A ground-state mean from energy bounds: the XXZ model on an open chain of three sites

Each site has a spin ½ with Pauli matrices X, Y, Z, and a string is a product of these. Enclose ⟨O⟩ in any ground state, for
  (a) H = −X₁X₂ − Y₁Y₂ − X₂X₃ − Y₂Y₃ + 3Z₁Z₂ + 3Z₂Z₃
    O = X₂X₃
  (b) H = X₁X₂ + Y₁Y₂ + X₂X₃ + Y₂Y₃ + 3Z₁Z₂ + 3Z₂Z₃
    O = −Z₁Z₂ − Z₂Z₃
  (c) H = 4X₁X₂ + 4Y₁Y₂ + 4X₂X₃ + 4Y₂Y₃ + 3Z₁Z₂ + 3Z₂Z₃
    O = −Z₁Z₂ − Z₂Z₃
  (d) H = −X₁X₂ − Y₁Y₂ − 3X₂X₃ − 3Y₂Y₃ + 3Z₁Z₂ + Z₂Z₃
    O = X₁X₂ + X₂X₃

Bounds are rounded outwards (lower ones down, upper ones up). Percentages come from the rounded numbers as printed.

(a) For an upper bound, take the state (unnormalized, with Z = 1 on ↑):
  2|↑↑↓⟩ + 7|↑↓↑⟩ − |↑↓↓⟩ + 2|↓↑↑⟩ − 4|↓↑↓⟩ − |↓↓↑⟩ on sites 1, 2 and 3, with ⟨X₁X₂⟩ = ⟨Y₁Y₂⟩ = ⟨X₂X₃⟩ = ⟨Y₂Y₃⟩ = 12/25, ⟨Z₁Z₂⟩ = ⟨Z₂Z₃⟩ = −13/15
This gives ⟨H⟩ = −12/25 − 12/25 − 12/25 − 12/25 + 3·(−13/15) + 3·(−13/15) = −7.12.

If K = H + λO has ⟨K⟩ ≥ L in every state, then in a ground state λ⟨O⟩ is at least L minus the trial energy.

For λ = 1, K = −X₁X₂ − Y₁Y₂ − Y₂Y₃ + 3Z₁Z₂ + 3Z₂Z₃. On any set of mutually anticommuting strings P, Σ⟨P⟩² ≤ 1, because the operator Σ⟨P⟩P has the mean Σ⟨P⟩² and squares to that same number. These inequalities can be added with weights. The weighted sets
  3 × {X₁X₂, Z₂Z₃}
  3 × {Y₁Y₂, Z₂Z₃}
  5 × {Y₂Y₃, Z₁Z₂}
add up to 3⟨X₁X₂⟩² + 3⟨Y₁Y₂⟩² + 5⟨Y₂Y₃⟩² + 5⟨Z₁Z₂⟩² + 6⟨Z₂Z₃⟩² ≤ 11. By Cauchy–Schwarz, with each squared coupling divided by its coefficient in that sum,
  ⟨K⟩² ≤ 11·(1/3 + 1/3 + 1/5 + 9/5 + 9/6) = 275/6,
so ⟨O⟩ ≥ (−√(275/6) + 7.12) ≥ 0.349.

For λ = −1, K = −X₁X₂ − Y₁Y₂ − 2X₂X₃ − Y₂Y₃ + 3Z₁Z₂ + 3Z₂Z₃. The weighted sets
  6 × {X₂X₃, Z₁Z₂}
  4 × {X₁X₂, Z₂Z₃}
  4 × {Y₁Y₂, Z₂Z₃}
  3 × {Y₂Y₃, Z₁Z₂}
add up to 4⟨X₁X₂⟩² + 4⟨Y₁Y₂⟩² + 6⟨X₂X₃⟩² + 3⟨Y₂Y₃⟩² + 9⟨Z₁Z₂⟩² + 8⟨Z₂Z₃⟩² ≤ 17. By Cauchy–Schwarz,
  ⟨K⟩² ≤ 17·(1/4 + 1/4 + 4/6 + 1/3 + 9/9 + 9/8) = 493/8,
so ⟨O⟩ ≤ (√(493/8) − 7.12) ≤ 0.731.

Hence 0.349 ≤ ⟨O⟩ ≤ 0.731, which is 19% of [−1, 1]. Numerically (uncertified) ⟨O⟩ ≈ 0.485.

(b) For an upper bound, take the state:
  |↑↓↓⟩ − 4|↓↑↓⟩ + |↓↓↑⟩ on sites 1, 2 and 3, with ⟨X₁X₂⟩ = ⟨Y₁Y₂⟩ = ⟨X₂X₃⟩ = ⟨Y₂Y₃⟩ = −4/9, ⟨Z₁Z₂⟩ = ⟨Z₂Z₃⟩ = −8/9
This gives ⟨H⟩ = −4/9 − 4/9 − 4/9 − 4/9 + 3·(−8/9) + 3·(−8/9) = −64/9 ≤ −7.1111.

For λ = 1, K = X₁X₂ + Y₁Y₂ + X₂X₃ + Y₂Y₃ + 2Z₁Z₂ + 2Z₂Z₃. The weighted sets
  1 × {X₂X₃, Z₁Z₂}
  1 × {X₁X₂, Z₂Z₃}
  1 × {Y₁Y₂, Z₂Z₃}
  1 × {Y₂Y₃, Z₁Z₂}
add up to ⟨X₁X₂⟩² + ⟨Y₁Y₂⟩² + ⟨X₂X₃⟩² + ⟨Y₂Y₃⟩² + 2⟨Z₁Z₂⟩² + 2⟨Z₂Z₃⟩² ≤ 4. By Cauchy–Schwarz,
  ⟨K⟩² ≤ 4·(1 + 1 + 1 + 1 + 4/2 + 4/2) = 32,
so ⟨O⟩ ≥ (−√32 + 64/9) ≥ 1.454.

For λ = −3/2, K = X₁X₂ + Y₁Y₂ + X₂X₃ + Y₂Y₃ + (9/2)Z₁Z₂ + (9/2)Z₂Z₃. The weighted sets
  1 × {X₂X₃, Z₁Z₂}
  1 × {X₁X₂, Z₂Z₃}
  1 × {Y₁Y₂, Z₂Z₃}
  1 × {Y₂Y₃, Z₁Z₂}
add up to ⟨X₁X₂⟩² + ⟨Y₁Y₂⟩² + ⟨X₂X₃⟩² + ⟨Y₂Y₃⟩² + 2⟨Z₁Z₂⟩² + 2⟨Z₂Z₃⟩² ≤ 4. By Cauchy–Schwarz,
  ⟨K⟩² ≤ 4·(1 + 1 + 1 + 1 + (81/4)/2 + (81/4)/2) = 97,
so ⟨O⟩ ≤ (√97 − 64/9)/(3/2) ≤ 1.826.

Hence 1.454 ≤ ⟨O⟩ ≤ 1.826, which is 9.3% of [−2, 2]. Numerically ⟨O⟩ ≈ 1.728.

(c) For an upper bound, take the state:
  |↑↓↓⟩ − 2|↓↑↓⟩ + |↓↓↑⟩ on sites 1, 2 and 3, with ⟨X₁X₂⟩ = ⟨Y₁Y₂⟩ = ⟨Z₁Z₂⟩ = ⟨X₂X₃⟩ = ⟨Y₂Y₃⟩ = ⟨Z₂Z₃⟩ = −2/3
This gives ⟨H⟩ = 4·(−2/3) + 4·(−2/3) + 4·(−2/3) + 4·(−2/3) + 3·(−2/3) + 3·(−2/3) = −44/3 ≤ −14.6666.

For λ = 3, K = 4X₁X₂ + 4Y₁Y₂ + 4X₂X₃ + 4Y₂Y₃. The weighted sets
  1 × {Y₁Y₂, X₂X₃}
  1 × {X₁X₂, Y₂Y₃}
add up to ⟨X₁X₂⟩² + ⟨Y₁Y₂⟩² + ⟨X₂X₃⟩² + ⟨Y₂Y₃⟩² ≤ 2. By Cauchy–Schwarz,
  ⟨K⟩² ≤ 2·(16 + 16 + 16 + 16) = 128,
so ⟨O⟩ ≥ (−√128 + 44/3)/3 ≥ 1.117.

For λ = −4, K = 4X₁X₂ + 4Y₁Y₂ + 4X₂X₃ + 4Y₂Y₃ + 7Z₁Z₂ + 7Z₂Z₃. The weighted sets
  1 × {Y₁Y₂, X₂X₃}
  2 × {X₂X₃, Z₁Z₂}
  3 × {X₁X₂, Z₂Z₃}
  2 × {Y₁Y₂, Z₂Z₃}
  3 × {Y₂Y₃, Z₁Z₂}
add up to 3⟨X₁X₂⟩² + 3⟨Y₁Y₂⟩² + 3⟨X₂X₃⟩² + 3⟨Y₂Y₃⟩² + 5⟨Z₁Z₂⟩² + 5⟨Z₂Z₃⟩² ≤ 11. By Cauchy–Schwarz,
  ⟨K⟩² ≤ 11·(16/3 + 16/3 + 16/3 + 16/3 + 49/5 + 49/5) = 6754/15,
so ⟨O⟩ ≤ (√(6754/15) − 44/3)/4 ≤ 1.639.

Hence 1.117 ≤ ⟨O⟩ ≤ 1.639, which is 13% of [−2, 2]. Numerically ⟨O⟩ ≈ 1.256.

(d) For an upper bound, take the state:
  3|↑↑↓⟩ + 5|↑↓↑⟩ − 2|↑↓↓⟩ + 2|↓↑↑⟩ − 7|↓↑↓⟩ − 4|↓↓↑⟩ on sites 1, 2 and 3, with ⟨X₁X₂⟩ = ⟨Y₁Y₂⟩ = 48/107, ⟨Z₁Z₂⟩ = −57/107, ⟨X₂X₃⟩ = ⟨Y₂Y₃⟩ = 86/107, ⟨Z₂Z₃⟩ = −91/107
This gives ⟨H⟩ = −48/107 − 48/107 − 3·(86/107) − 3·(86/107) + 3·(−57/107) − 91/107 = −874/107 ≤ −8.1682.

For λ = 1, K = −Y₁Y₂ − 2X₂X₃ − 3Y₂Y₃ + 3Z₁Z₂ + Z₂Z₃. The weighted sets
  1 × {Y₁Y₂, X₂X₃}
  3 × {X₂X₃, Z₁Z₂}
  2 × {Y₁Y₂, Z₂Z₃}
  6 × {Y₂Y₃, Z₁Z₂}
add up to 3⟨Y₁Y₂⟩² + 4⟨X₂X₃⟩² + 6⟨Y₂Y₃⟩² + 9⟨Z₁Z₂⟩² + 2⟨Z₂Z₃⟩² ≤ 12. By Cauchy–Schwarz,
  ⟨K⟩² ≤ 12·(1/3 + 4/4 + 9/6 + 9/9 + 1/2) = 52,
so ⟨O⟩ ≥ (−√52 + 8.1682) ≥ 0.957.

For λ = −3, K = −4X₁X₂ − Y₁Y₂ − 6X₂X₃ − 3Y₂Y₃ + 3Z₁Z₂ + Z₂Z₃. The weighted sets
  1 × {Y₁Y₂, X₂X₃}
  4 × {X₂X₃, Z₁Z₂}
  1 × {X₁X₂, Z₂Z₃}
  3 × {X₁X₂, Y₂Y₃}
add up to 4⟨X₁X₂⟩² + ⟨Y₁Y₂⟩² + 5⟨X₂X₃⟩² + 3⟨Y₂Y₃⟩² + 4⟨Z₁Z₂⟩² + ⟨Z₂Z₃⟩² ≤ 9. By Cauchy–Schwarz,
  ⟨K⟩² ≤ 9·(16/4 + 1 + 36/5 + 9/3 + 9/4 + 1) = 3321/20,
so ⟨O⟩ ≤ (√(3321/20) − 8.1682)/3 ≤ 1.573.

Hence 0.957 ≤ ⟨O⟩ ≤ 1.573, which is 15% of [−2, 2]. Numerically ⟨O⟩ ≈ 1.257.